Bounds without integrals for a quadratic-plus-sextic potential in two dimensions

(a) A particle in two dimensions has H = −∇² + V with V = r⁶/2 + 4r² (ħ²/2m = 1). E₀ is its lowest energy. Enclose E₀ between the extremes of local energies.
(b) As in (a), with V = 4r⁶ + 4r².
(c) As in (a), with V = 9r⁶ + 4r².

Bounds are rounded outwards (lower ones down, upper ones up). Gaps and percentages come from the rounded numbers as printed.

(a) The ground state has no node, so work among radial states. Here ∇²ψ = ψ″ + ψ′/r, with weight r.

The positive function φ = exp(−∫W dr) has the local energy U = Hφ/φ = V + div W − W², where div W = W′ + W/r. Barta's inequality gives E₀ ≥ inf U. If φ has finite energy, its energy is an average of U, so E₀ ≤ sup U too.

With W = br³ + ar, U = (1/2 − b²)r⁶ − 2abr⁴ + (−a² + 4b + 4)r² + 2a, and inf U is largest near a = 2.10 and b = 0.194. For W = r³/5 + 21r/10,
  div W = 4r²/5 + 21/5 and W² = r⁶/25 + 21r⁴/25 + 441r²/100
  U = 23r⁶/50 − 21r⁴/25 + 39r²/100 + 21/5
  U − 21/5 = 23r⁶/50 − 21r⁴/25 + 39r²/100 = (23/50)r²(r² − 21/23)² + 3r²/460 ≥ 0
so E₀ ≥ 21/5 = 4.2.

The same form can make sup U small instead. For W = 3r³/4 + 2r,
  div W = 3r² + 4 and W² = 9r⁶/16 + 3r⁴ + 4r²
  U = −r⁶/16 − 3r⁴ + 3r² + 4
  19/4 − U = r⁶/16 + 3r⁴ − 3r² + 3/4 = 3(r² − 1/2)² + r⁶/16 ≥ 0
so E₀ ≤ 19/4 = 4.75. Here φ = e^(−3r⁴/16 − r²) decays.

So 4.20 ≤ E₀ ≤ 4.75, a gap of 13% of the zero-point energy. Numerically (uncertified) E₀ ≈ 4.266. On the same scale the lower bound misses it by 1.5%, and the upper by 11%.

(b) With W = br³ + ar, U = (4 − b²)r⁶ − 2abr⁴ + (−a² + 4b + 4)r² + 2a, and inf U is largest near a = 2.46 and b = 0.868. For W = 19r³/20 + 49r/20,
  div W = 19r²/5 + 49/10 and W² = 361r⁶/400 + 931r⁴/200 + 2401r²/400
  U = 1239r⁶/400 − 931r⁴/200 + 719r²/400 + 49/10
  U − 49/10 = 1239r⁶/400 − 931r⁴/200 + 719r²/400 = (1239/400)r²(r² − 133/177)² + 43r²/885 ≥ 0
so E₀ ≥ 49/10 = 4.9.

The same form can make sup U small instead. For W = 2r³ + 5r/2,
  div W = 8r² + 5 and W² = 4r⁶ + 10r⁴ + 25r²/4
  U = −10r⁴ + 23r²/4 + 5
  35/6 − U = 10r⁴ − 23r²/4 + 5/6 = 10(r² − 23/80)² + 13/1920 ≥ 0
so E₀ ≤ 35/6 < 5.84. Here φ = e^(−r⁴/2 − 5r²/4) decays.

So 4.90 ≤ E₀ ≤ 5.84, a gap of 18% of the zero-point energy. Numerically (uncertified) E₀ ≈ 5.084. On the same scale the lower bound misses it by 3.6%, and the upper by 15%.

(c) With W = br³ + ar, U = (9 − b²)r⁶ − 2abr⁴ + (−a² + 4b + 4)r² + 2a, and inf U is largest near a = 2.74 and b = 1.43. For W = 3r³/2 + 11r/4,
  div W = 6r² + 11/2 and W² = 9r⁶/4 + 33r⁴/4 + 121r²/16
  U = 27r⁶/4 − 33r⁴/4 + 39r²/16 + 11/2
  U − 87/16 = 27r⁶/4 − 33r⁴/4 + 39r²/16 + 1/16 = (r² − 5/8)²(27r²/4 + 4/25) + 11r⁴/400 + r²/1280 ≥ 0
so E₀ ≥ 87/16 > 5.43.

The same form can make sup U small instead. For W = 3r³ + 3r,
  div W = 12r² + 6 and W² = 9r⁶ + 18r⁴ + 9r²
  U = −18r⁴ + 7r² + 6
  481/72 − U = 18r⁴ − 7r² + 49/72 = 18(r² − 7/36)² ≥ 0
so E₀ ≤ 481/72 < 6.69. Here φ = e^(−3r⁴/4 − 3r²/2) decays.

With W = kr³ + br² + ar, U = (9 − k²)r⁶ − 2bkr⁵ − (2ak + b²)r⁴ − 2abr³ + (−a² + 4k + 4)r² + 3br + 2a, and inf U is largest near a = 3.05, b = −1.05 and k = 2.45. For W = 9r³/4 − 7r²/8 + 3r,
  div W = 9r² − 21r/8 + 6 and W² = 81r⁶/16 − 63r⁵/16 + 913r⁴/64 − 21r³/4 + 9r²
  U = 63r⁶/16 + 63r⁵/16 − 913r⁴/64 + 21r³/4 + 4r² − 21r/8 + 6
  U − 28/5 = (r − 1/3)²[(r − 3/4)²(63r²/16 + 399r/32 + 1065/256) + 2(r − 1205/1536)² + 77/393216] + r/54 + 83/25920 ≥ 0
so E₀ ≥ 28/5 = 5.6.

The same form can make sup U small instead. For W = 19r³/6 − 4r²/3 + 3r,
  div W = 38r²/3 − 4r + 6 and W² = 361r⁶/36 − 76r⁵/9 + 187r⁴/9 − 8r³ + 9r²
  U = −37r⁶/36 + 76r⁵/9 − 187r⁴/9 + 8r³ + 23r²/3 − 4r + 6
  73/12 − U = (r − 2/3)²[(r − 15/4)²(37r²/36 + 137r/216 + 1/75) + 1887r²/1600 + 1427r/1920] + 389r³/3888 + 73r²/1296 ≥ 0
so E₀ ≤ 73/12 < 6.09. Here φ = e^(−19r⁴/24 + 4r³/9 − 3r²/2) decays.

So 5.60 ≤ E₀ ≤ 6.09, a gap of 8.6% of the zero-point energy. Numerically (uncertified) E₀ ≈ 5.688. On the same scale the lower bounds 5.43 and 5.60 miss it by 4.5% and 1.5%, and the upper bounds 6.69 and 6.09 by 18% and 7.1%.